Choosing N-representability conditions beyond P, Q and G: 8 electrons in 8 orbitals of the molecule CC=C(N)O with the three bonds at C2 in one plane

The molecule C₃H₇NO (SMILES CC=C(N)O, with its heavy atoms numbered from the left), with the three bonds at C2 in one plane. Bond lengths in Å: C1–C2 1.50; C2–C3 1.33; C3–N 1.39. We keep 8 electrons in 8 localized RHF/6-31G orbitals, and freeze the other 32. Filled in the mean field: 1 = σ(C3–N), 2 = σ(C2–C3), 3 = σ(C1–C2), 4 = π(C2–C3). Empty: 5 = π*(C2–C3), 6 = σ*(C1–C2), 7 = σ*(C3–N), 8 = σ*(C2–C3).

H = Σ h_pq E_pq + ½ Σ (pq|rs)(E_pq E_rs − δ_qr E_ps), where E_pq = a_p†a_q + b_p†b_q, and a and b annihilate up and down electrons. Our bounds are for this finite model, defined by these rounded integrals, with h_pq = h_qp, (pq|rs) = (qp|rs) = (rs|pq) and all others zero. Repulsion integrals under 15 were replaced by their mean field. All energies are in millihartree.
h11 = −3696, h22 = −4264, h33 = −3459, h44 = −3287, h55 = −3000, h66 = −2491, h77 = −2628, h88 = −2947, h12 = −113, h13 = −21, h14 = 3, h17 = −350, h18 = 78, h23 = −131, h26 = 56, h27 = −49, h28 = 10, h34 = −1, h36 = 410, h37 = 22, h38 = −100, h45 = 47, h56 = 1, h57 = 13, h58 = −4, h67 = 76, h68 = 43, h78 = 96
(11|11) = 770, (11|22) = 409, (11|33) = 241, (11|44) = 350, (11|55) = 423, (11|66) = 236, (11|77) = 700, (11|88) = 414, (22|22) = 763, (22|33) = 403, (22|44) = 521, (22|55) = 511, (22|66) = 414, (22|77) = 445, (22|88) = 687, (33|33) = 688, (33|44) = 391, (33|55) = 361, (33|66) = 635, (33|77) = 247, (33|88) = 427, (44|44) = 466, (44|55) = 454, (44|66) = 389, (44|77) = 366, (44|88) = 507, (55|55) = 486, (55|66) = 362, (55|77) = 444, (55|88) = 515, (66|66) = 635, (66|77) = 245, (66|88) = 439, (77|77) = 691, (77|88) = 449, (88|88) = 675
(15|15) = 19, (17|17) = 171, (18|18) = 15, (24|24) = 66, (25|25) = 26, (26|26) = 18, (27|27) = 22, (28|28) = 146, (34|34) = 23, (35|35) = 17, (36|36) = 152, (38|38) = 20, (45|45) = 130, (46|46) = 16, (48|48) = 28, (56|56) = 16, (57|57) = 28, (58|58) = 39, (68|68) = 24, (78|78) = 25
(11|17) = −37, (11|27) = 35, (11|28) = −88, (11|36) = −27, (11|38) = 18, (11|45) = −110, (22|17) = 100, (22|18) = −22, (22|27) = −21, (22|36) = −103, (22|38) = 32, (22|45) = −16, (33|17) = 26, (33|18) = −17, (33|23) = 18, (33|26) = −28, (33|28) = 83, (33|37) = −22, (33|45) = 103, (33|78) = −19, (44|17) = 68, (44|36) = −84, (44|45) = 17, (55|17) = 76, (55|28) = −27, (55|36) = −78, (55|38) = 15, (55|45) = −32, (66|17) = 28, (66|18) = −17, (66|26) = −21, (66|28) = 91, (66|37) = −18, (66|45) = 103, (66|78) = −18, (77|17) = −15, (77|27) = 25, (77|28) = −100, (77|36) = −32, (77|38) = 20, (77|45) = −114, (88|17) = 101, (88|18) = −16, (88|27) = −18, (88|36) = −113, (88|38) = 22
(14|57) = −17, (15|24) = −15, (15|57) = 20, (17|28) = −37, (17|45) = −36, (18|78) = 17, (24|35) = 16, (24|57) = −17, (24|58) = 46, (25|48) = 25, (26|68) = 17, (27|78) = −18, (28|36) = −38, (28|45) = 105, (28|78) = −15, (34|35) = 19, (34|46) = −16, (34|56) = −17, (35|46) = −15, (35|56) = −16, (36|45) = −37, (38|68) = −19, (46|56) = 15, (47|57) = −18

How cheaply can we bound the energy E of the lowest singlet to within 1.5? The variational 2-RDM (two-electron reduced density matrix) lower bound, or bootstrap, is a semidefinite program. Its unknowns are the one- and two-body moments (expectation values), and it minimizes ⟨H⟩ under conditions that the true state meets. The moments that it finds, the minimizer, need not be those of any state. They can be taken real, and averaged over spin rotations. We start with the sum rules ⟨N⟩ = 8, ⟨E_pq N⟩ = 8⟨E_pq⟩ and ⟨S²⟩ = 0, and with ⟨O†O⟩ ≥ 0 for every O that removes two electrons (the P condition), adds two (Q) or moves one (G). At each step we try further conditions, going on to larger ones, up to a limit, if none gains much. We shortlist them by their results, and from that list keep the cheapest that meets the target, or else the cheapest that gains at least nine tenths as much as the best.

For orbital 1, say, α1 = a1†a1, β1 = b1†b1, α1′ = 1 − α1, n1 = E11, m1 = 2 − n1, S1 is its spin, and z1, s1 and d1 project on zero, single and double occupation. A configuration lists the number of electrons in each orbital. The upper bound comes from a truncated configuration-interaction (CI) trial state, here multireference CISD (up to two electrons moved from 22220000, 22202000 or 21211001), at −17719.18. Its main configurations, with their weights rounded down, are 22220000 95.3%, 22202000 2.0%, 21211001 0.70%, 22020200 0.59%, 02220020 0.52%, 20220002 0.23%. We build several such states with the help of full CI, which is affordable here, and pick one with a small error. Full CI also guides the search, by showing how much is left to gain. Numbers are computed in floating point unless they are called proved. Proved bounds are rounded outwards. Unproved energies and gains can be off by 1 in their last digit, as we round them so that they add up. Working uses the printed numbers, an expectation value given without working uses the unrounded moments, and a 0 may be a small number rounded.

Step 1. P, Q and G give −17725.86, which leaves a gap of 6.68. We show a few of the moments, rounded, in units of 10⁻⁴. We mostly pick ones that differ a lot from the trial state's, or that a test below depends on.
moment | meaning | trial state | minimizer
d6 | σ*(C1–C2) doubly occupied | 63 | 81
z2 | σ(C2–C3) empty | 28 | 42
m4n6 | holes in π(C2–C3) times electrons in σ*(C1–C2) | 24 | 138
n5n6 | electrons in π*(C2–C3) times electrons in σ*(C1–C2) | 22 | 122
S2·S4 | spin correlation of σ(C2–C3) and π(C2–C3) | −31 | −47
S5·S6 | spin correlation of π*(C2–C3) and σ*(C1–C2) | −10 | −19
E52E84 | electrons from σ(C2–C3) to π*(C2–C3) and from π(C2–C3) to σ*(C2–C3) | 143 | −80
Against the trial state, the minimizer changes the terms of H that move no electrons by +9.9. Among the others, it saves most on moving two electrons from σ(C2–C3) and π(C2–C3) to π*(C2–C3) and σ*(C2–C3) (−3.6), then a pair from σ(C1–C2) to σ*(C1–C2) (−2.0), then a pair from π(C2–C3) to π*(C2–C3) (−1.6).
With K = n5 + n6 + n7 + n8 electrons excited, ⟨K(K − 1)⟩/⟨K⟩ would be 1 for double excitations alone. It is 1.05 in the trial state and 1.70 in the minimizer, whose excitations come in larger bunches.

Erdahl's T1 condition is ⟨O†O + OO†⟩ ≥ 0 for any sum O of products of three annihilators. The three-body terms cancel. T2 is like T1, but for products of a creator followed by two annihilators. The negative eigenvalues of the whole T1 matrix, over spin orbitals, add up to −1455 in those units, with most weight on products of the orbitals 346 (9%), 157 (8%), 258 (5%) and 248 (4%). Those of T2 add up to −7244, led by 4†17 (3%), 5†45 (2%), 5†36 (2%) and 4†45 (2%).

To find the numbered tests, we scan thousands of simple inequalities at the minimizer, and pick a few that it breaks, favouring short ones with a large estimated gain. For contrast, we sometimes add one that it meets.

(1) X = α5 + α6 − β6 takes integer values, so X(X − 1) ≥ 0.
⟨½X(X − 1)⟩ = ⟨β6 + α5α6 − α5β6 − α6β6⟩ = 86 + 24 − 37 − 81 = −8, which is impossible. The trial state gives 3.3. Mixing in 8/11.3 ≈ 71% of the trial state would repair it, so alone it can close at most that much of the gap.

(2) An orbital that is empty or doubly occupied acts as a spin ½ (Anderson's pseudospin), which adding a pair flips. W = ¼[(n6 − 1)(n8 − 1) + (E68² + E86²)] is a product of the pseudospins of σ*(C1–C2) and σ*(C2–C3). It is ¼ or −¾ if neither is singly occupied, and otherwise 0. So W ≤ ¼(1 − s8).
⟨¼(1 − s8) − W⟩ = ⟨¼ n6 + ½ d8 − ¼ n6n8 − ½ E86²⟩ = ¼(173) + ½(40) − ¼(75) − ½(66) = 11.5, so it holds. The trial state gives 40.

(3) The spin of σ(C2–C3) can't pair fully with π(C2–C3) and σ*(C2–C3) at once. They have spin j ≤ 1, and its product with a spin ½ is at least −(j + 1)/2. So S2·(S4 + S8) ≥ −s2.
⟨s2 + S2·S4 + S2·S8⟩ = 77 + (−47) + (−50) = −20, which is impossible. The trial state gives 4.3. So alone it can close at most 20/24.3 ≈ 82% of the gap.

Braces limit O to some orbitals. Three sets in braces give the orbitals for each of O's three factors. Doublet or quartet limits O to that spin. We can ask that a few orbitals have a positive reduced density matrix, with only the electron numbers and spins that the other orbitals can complete. Its higher moments are new unknowns, shared with any other condition on those orbitals.
A condition's cost is its number of Lagrange multipliers: one for an equation or inequality, and r(r + 1)/2 for each spin block with r rows, which makes 6304 for P, Q and G. Its least eigenvalue is that of its matrix at the current minimizer, in the moments' units, with a row for each distinct product of operators. Its gain is the rise in the bound when we add it and solve again. A density matrix has a row for each allowed state. Higher moments are chosen to make the least eigenvalue as large as possible, even where kept conditions share them.
To search for good orbitals for a type of condition, we estimate the gains of many choices, solve with up to three of the most promising, and list the best. Other candidates may just take the orbitals of a numbered test. In all we solve with 11 conditions, and list 8.
condition | cost | least eigenvalue | gain
(3) alone | 1 | – | 0.21
(1) alone | 1 | – | 0.08
T1 on {1,5,7} | 37 | −15 | 0.30
(2) for every choice of orbitals | 56 | – | 0.00
quartet T2 on {3,6}†{3,5,6}{4,5,6} | 78 | −8.9 | 0.76
density matrix of {2,5,8} | 105 | −1.5 | 0.67
density matrix of {2,4,8} | 105 | −1.2 | 0.60
quartet T2 on {3,4,5,6} | 300 | −16 | 1.18
We keep quartet T2 on {3,4,5,6}, and the gap falls to 5.50.

Step 2.
moment | meaning | trial state | minimizer
m1n5 | holes in σ(C3–N) times electrons in π*(C2–C3) | 18 | 101
m3n6 | holes in σ(C1–C2) times electrons in σ*(C1–C2) | 267 | 304
n6n8 | electrons in σ*(C1–C2) times electrons in σ*(C2–C3) | 7 | 91
S4·S8 | spin correlation of π(C2–C3) and σ*(C2–C3) | 18 | 33
E52E84 | electrons from σ(C2–C3) to π*(C2–C3) and from π(C2–C3) to σ*(C2–C3) | 143 | −40
⟨K(K − 1)⟩/⟨K⟩ is 1.72, against 1.05 in the trial state.

The negative eigenvalues of T1 add up to −1501, led by 157 (6%), 248 (6%), 346 (4%) and 458 (4%). Those of T2 add up to −7378, led by 4†17 (2%), 4†45 (2%), 5†45 (2%) and 5†48 (2%).

(4) The spin of π(C2–C3) can couple to σ*(C2–C3) only while that holds one electron, and S4·S8 is −¾ in a singlet and ¼ in a triplet. So S4·S8 ≤ ¼ s8.
⟨¼ s8 − S4·S8⟩ = ¼(75) − 33 = −14.25, which is impossible. The trial state gives 3.2. So alone it can close at most 14.25/17.45 ≈ 82% of the gap.

(5) This tests the amplitude for moving a pair from σ*(C1–C2) to σ*(C2–C3) with the T1 operators u = a3a6b6 and v = a3a8b8, writing (u,v) for ⟨u†v + vu†⟩.
(u,u) = ⟨α3α6β6 + α3′α6′β6′⟩ = ⟨α3′ − α3′α6 − α3′β6 + α6β6⟩ = 83 − 77 − 75 + 72 = 3
(v,v) = ⟨α3α8β8 + α3′α8′β8′⟩ = ⟨α3′ − α3′α8 − α3′β8 + α8β8⟩ = 83 − 23 − 21 + 42 = 81
(u,v) = ⟨a8†b8†b6a6⟩ = 29
For O = 4u − v, (O,O) = 16(3) + 81 − 8(29) = −103, which is impossible. The trial state gives 64.

T2′ extends T2 by letting each of its two squares add its own single annihilators, on any of the same orbitals, to O.
We solve with 20 conditions, and list 12.
condition | cost | least eigenvalue | gain
(4) alone | 1 | – | 0.13
T1 on {1,2,7} | 37 | −7.6 | 0.35
quartet T2 on {3,6}†{3,5,6}{4,5,6} | 78 | 0 | 0.00
density matrix of {2,5,8} | 105 | −1.4 | 0.57
density matrix of {3,6,8} | 105 | −1.5 | 0.25
T2′ on {5,8}†{2}{5,8} | 115 | −17 | 0.40
quartet T2 on {1,4,7,8}†{1,5,7}{4,5,7} | 300 | −16 | 0.43
(5) for every choice of orbitals | 336 | – | 0.32
T2 on {2,5,8} | 423 | −17 | 0.52
T1 on {1,2,4,5,7} | 875 | −23 | 1.10
density matrix of {2,4,5,8} | 945 | −0.74 | 1.18
T2′ on {4,5,8}†{2,8}{2,4,5} | 981 | −36 | 0.77
The last addition has cut the gain of quartet T2 on {3,6}†{3,5,6}{4,5,6} from 0.76 to 0.00. We keep T1 on {1,2,4,5,7}, and the gap falls to 4.40.

Step 3.
moment | meaning | trial state | minimizer
d8 | σ*(C2–C3) doubly occupied | 28 | 41
m3n6 | holes in σ(C1–C2) times electrons in σ*(C1–C2) | 267 | 304
m3n8 | holes in σ(C1–C2) times electrons in σ*(C2–C3) | 9 | 86
n6n8 | electrons in σ*(C1–C2) times electrons in σ*(C2–C3) | 7 | 93
E52E84 | electrons from σ(C2–C3) to π*(C2–C3) and from π(C2–C3) to σ*(C2–C3) | 143 | −9
⟨K(K − 1)⟩/⟨K⟩ is 1.57, against 1.05 in the trial state.

The negative eigenvalues of T2 add up to −4951, led by 8†56 (2%), 4†45 (2%), 5†36 (2%) and 5†45 (2%).

(6) The spin of σ*(C2–C3) can't pair fully with σ(C2–C3) and π*(C2–C3) at once. They have spin j ≤ 1. So S8·(S2 + S5) ≥ −s8.
⟨s8 + S2·S8 + S5·S8⟩ = 75 + (−49) + (−42) = −16, which is impossible. The trial state gives 3.8.

(7) This tests the amplitude for moving a pair from σ*(C1–C2) to σ*(C2–C3) with the T1 operators u = a3a6b6, v = a2a8b8 and w = a3a8b8.
(u,u) = ⟨α3α6β6 + α3′α6′β6′⟩ = ⟨α3′ − α3′α6 − α3′β6 + α6β6⟩ = 84 − 77 − 75 + 72 = 4
(v,v) = ⟨α2α8β8 + α2′α8′β8′⟩ = ⟨α2′ − α2′α8 − α2′β8 + α8β8⟩ = 81 − 75 − 42 + 41 = 5
(w,w) = ⟨α3α8β8 + α3′α8′β8′⟩ = ⟨α3′ − α3′α8 − α3′β8 + α8β8⟩ = 84 − 22 − 22 + 41 = 81
(u,v) = 0
(u,w) = ⟨a8†b8†b6a6⟩ = 30
(v,w) = ⟨−a3†a2 + a3†a2α8 + a3†a2β8⟩ = −12 + 3 + 1 = −8
For O = 4u − v − w, (O,O) = 16(4) + 5 + 81 − 8(0) − 8(30) + 2(−8) = −106, which is impossible. The trial state gives 62.

Three-positivity is ⟨O†O⟩ ≥ 0 for every O with terms of degree one and three, with the three-body moments as new unknowns.
We solve with 12 conditions, and list 8.
condition | cost | least eigenvalue | gain
T2 on {6,7} | 39 | −4.8 | 0.01
density matrix of {2,5,8} | 105 | −0.73 | 0.38
(6) for every choice of orbitals | 168 | – | 0.16
quartet T2 on {2,4,5,8} | 300 | −15 | 0.67
quartet T2 on {2,4,5,8}†{2,4,5,8}{3,4,5,8} | 820 | −16 | 0.84
density matrix of {2,3,6,8} | 945 | −0.52 | 1.02
density matrix of {2,4,5,8} | 945 | −0.52 | 0.92
three-positivity on {2,5,8} | 1094 | −5.1 | 0.37
We keep the density matrix of {2,3,6,8}, and the gap falls to 3.38.

Step 4.
moment | meaning | trial state | minimizer
d8 | σ*(C2–C3) doubly occupied | 28 | 36
m1n6 | holes in σ(C3–N) times electrons in σ*(C1–C2) | 0 | 44
n6n7 | electrons in σ*(C1–C2) times electrons in σ*(C3–N) | 0 | 48
E76 | an electron from σ*(C1–C2) to σ*(C3–N) | −10 | −33
E52E84 | electrons from σ(C2–C3) to π*(C2–C3) and from π(C2–C3) to σ*(C2–C3) | 143 | 43
Against the trial state, the minimizer changes the terms of H that move no electrons by +7.0. Among the others, it saves most on moving two electrons from σ(C2–C3) and π(C2–C3) to π*(C2–C3) and σ*(C2–C3) (−1.7), then a pair from σ(C2–C3) to σ*(C2–C3) (−1.2), then a pair from π(C2–C3) to π*(C2–C3) (−0.9).
⟨K(K − 1)⟩/⟨K⟩ is 1.39, against 1.05 in the trial state.

The negative eigenvalues of T1 add up to −683, led by 136 (6%), 137 (5%), 127 (5%) and 248 (4%). Those of T2 add up to −2952, led by 5†45 (3%), 4†45 (2%), 5†36 (2%) and 5†28 (2%).

(8) This tests the amplitude for moving an electron from σ*(C1–C2) to σ*(C3–N) with the T1 operators u = a1a3a6 and v = a1a3a7.
(u,u) = ⟨α1α3α6 + α1′α3′α6′⟩ = ⟨α6 + α1′α3′ − α1′α6 − α3′α6⟩ = 81 + 8 − 12 − 75 = 2
(v,v) = ⟨α1α3α7 + α1′α3′α7′⟩ = ⟨α7 + α1′α3′ − α1′α7 − α3′α7⟩ = 71 + 8 − 66 − 10 = 3
(u,v) = ⟨a7†a6 − a7†a6α1′ − a7†a6α3′⟩ = −17 − (−2) − (−3) = −12
For O = u + v, (O,O) = 2 + 3 + 2(−12) = −19, which is impossible. The trial state gives 4.1. So alone it can close at most 19/23.1 ≈ 82% of the gap.

(9) W = 8 S2·S8 + 5 S5·S8 vanishes unless σ*(C2–C3) has an unpaired electron. If only orbital 2 has one too, W ≥ −6, and if only 5 has, W ≥ −15/4. If both have, W is 13/4 in the quartet and −27/4 or ¼ in the doublets. So W ≥ −(27/4) s8.
⟨(27/4) s8 + 8 S2·S8 + 5 S5·S8⟩ = (27/4)(82) + 8(−50) + 5(−37) = −31.5, which is impossible. The trial state gives 18.3.

We solve with 21 conditions, and list 12. From a long list like this one we also drop some at random, but never the best of all.
condition | cost | least eigenvalue | gain
(8) alone | 1 | – | 0.05
(8) with any coefficients | 3 | −9.1 | 0.05
density matrix of {2,5,8} | 105 | −0.60 | 0.14
T2 on {2,5,8} | 423 | −6.7 | 0.12
T1 on {2,4,5,7,8} | 875 | −13 | 0.38
quartet T2 on {1,2,3,4,5,6,8}†{2,5,8}{4,5,8} | 903 | −12 | 0.39
density matrix of {2,4,5,8} | 945 | −0.40 | 0.56
three-positivity on {2,5,8} | 1094 | −3.9 | 0.13
density matrices of {2,4,5,8} and {2,5,7,8} | 1890 | −0.40 | 0.72
T2 on {2,4,5,8} | 2380 | −18 | 0.44
T1 on {2,3,4,5,6,8} | 2695 | −17 | 0.75
quartet T2 on {1,2,4,5,6,7,8}†{2,4,5,6,8}{3,4,5,6,8} | 5565 | −15 | 0.97
We keep quartet T2 on {1,2,4,5,6,7,8}†{2,4,5,6,8}{3,4,5,6,8}, and the gap falls to 2.41.

Step 5.
moment | meaning | trial state | minimizer
m1m3 | holes in σ(C3–N) times holes in σ(C1–C2) | 0 | 49
m3n7 | holes in σ(C1–C2) times electrons in σ*(C3–N) | 1 | 63
n6n7 | electrons in σ*(C1–C2) times electrons in σ*(C3–N) | 0 | 57
E71² | a pair from σ(C3–N) to σ*(C3–N) | −1456 | −1509
E82E54 | electrons from σ(C2–C3) to σ*(C2–C3) and from π(C2–C3) to π*(C2–C3) | −1534 | −1580
⟨K(K − 1)⟩/⟨K⟩ is 1.28, against 1.05 in the trial state.

The negative eigenvalues of T1 add up to −301, led by 137 (8%), 127 (7%), 147 (6%) and 178 (5%). Those of T2 add up to −1273, led by 7†17 (3%), 5†45 (3%), 4†45 (2%) and 6†17 (2%).

We solve with 11 conditions, and list 8.
condition | cost | least eigenvalue | gain
quartet T2 on {1,5,7,8}†{1,4,5,7,8}{2,4,5,7,8} | 1830 | −4.6 | 0.12
T2′ on {2,3,6,8}†{1,6}{1,3,6,7} | 2040 | −5.2 | 0.05
T2 on {1,2,7,8} | 2380 | −6.2 | 0.08
T1 on {2,3,4,5,6,8} | 2695 | −2.5 | 0.14
quartet T2 on {1,2,4,5,7}†{1,2,3,4,5,7}{2,3,4,5,6,7,8} | 9180 | −6.6 | 0.31
T2′ on {1,2,4,5,8} | 10455 | −6.9 | 0.17
T2 on {1,2,6,7,8}†{1,2,3,7}{1,2,6,7,8} | 14575 | −9.6 | 0.22
all of T1 | 15792 | −11 | 0.79
We keep all of T1, and the gap falls to 1.62.

Step 6.
moment | meaning | trial state | minimizer
m1m3 | holes in σ(C3–N) times holes in σ(C1–C2) | 0 | 22
m1n6 | holes in σ(C3–N) times electrons in σ*(C1–C2) | 0 | 24
n6n7 | electrons in σ*(C1–C2) times electrons in σ*(C3–N) | 0 | 25
E71² | a pair from σ(C3–N) to σ*(C3–N) | −1456 | −1499
E82E54 | electrons from σ(C2–C3) to σ*(C2–C3) and from π(C2–C3) to π*(C2–C3) | −1534 | −1577

The negative eigenvalues of T2 add up to −218, led by 5†45 (8%), 4†45 (4%), 1†17 (4%) and 7†17 (4%).

We solve with 9 conditions, and list 6.
condition | cost | least eigenvalue | gain
density matrix of {2,4,5,8} | 945 | −0.02 | 0.04
density matrices of {1,2,4,7} and {2,4,5,8} | 1890 | −0.02 | 0.07
quartet T2 on {1,2,4,5,7,8} | 4095 | −0.84 | 0.03
three-positivity on {2,4,5,8} | 5732 | −0.45 | 0.02
three-positivity on {1,2,4,5,7} | 21330 | −2.8 | 0.07
quartet T2 | 25200 | −1.8 | 0.14
We keep quartet T2, and the gap falls to 1.48.

These six additions cost 48677, and meet the target. Leaving out each addition in turn would lose 0.00, 0.00, 0.01, 0.00, 0.19 and 0.14. So quartet T2 on {1,2,4,5,6,7,8}†{2,4,5,6,8}{3,4,5,6,8}, the costliest that the target can spare, could now be dropped, which would save 5565 and leave a gap of 1.48. For comparison, P, Q and G would leave 1.80 with all of T1 at a cost of 15792, or 0.60 with all of T2′ at a cost of 164856.

For the conditions that we kept, the Lagrange multipliers write H as a constant plus terms with nonnegative expectation values (a sum-of-squares certificate, too long to print). Rounding them and the trial state, checking in exact arithmetic and rounding the result outwards proves −17720.66 ≤ E ≤ −17719.18.
Evaluating the certificate in the trial state shows where the remaining gap is, rounded so as to add up: 0.11 in P, 0.10 in Q, 0.85 in G, 0.02 in the density matrix of {2,3,6,8}, 0.19 in all of T1 and 0.21 in quartet T2. The other conditions have under 0.01 each. Full CI gives −17719.65, so 0.47 of the gap is the trial state's own error.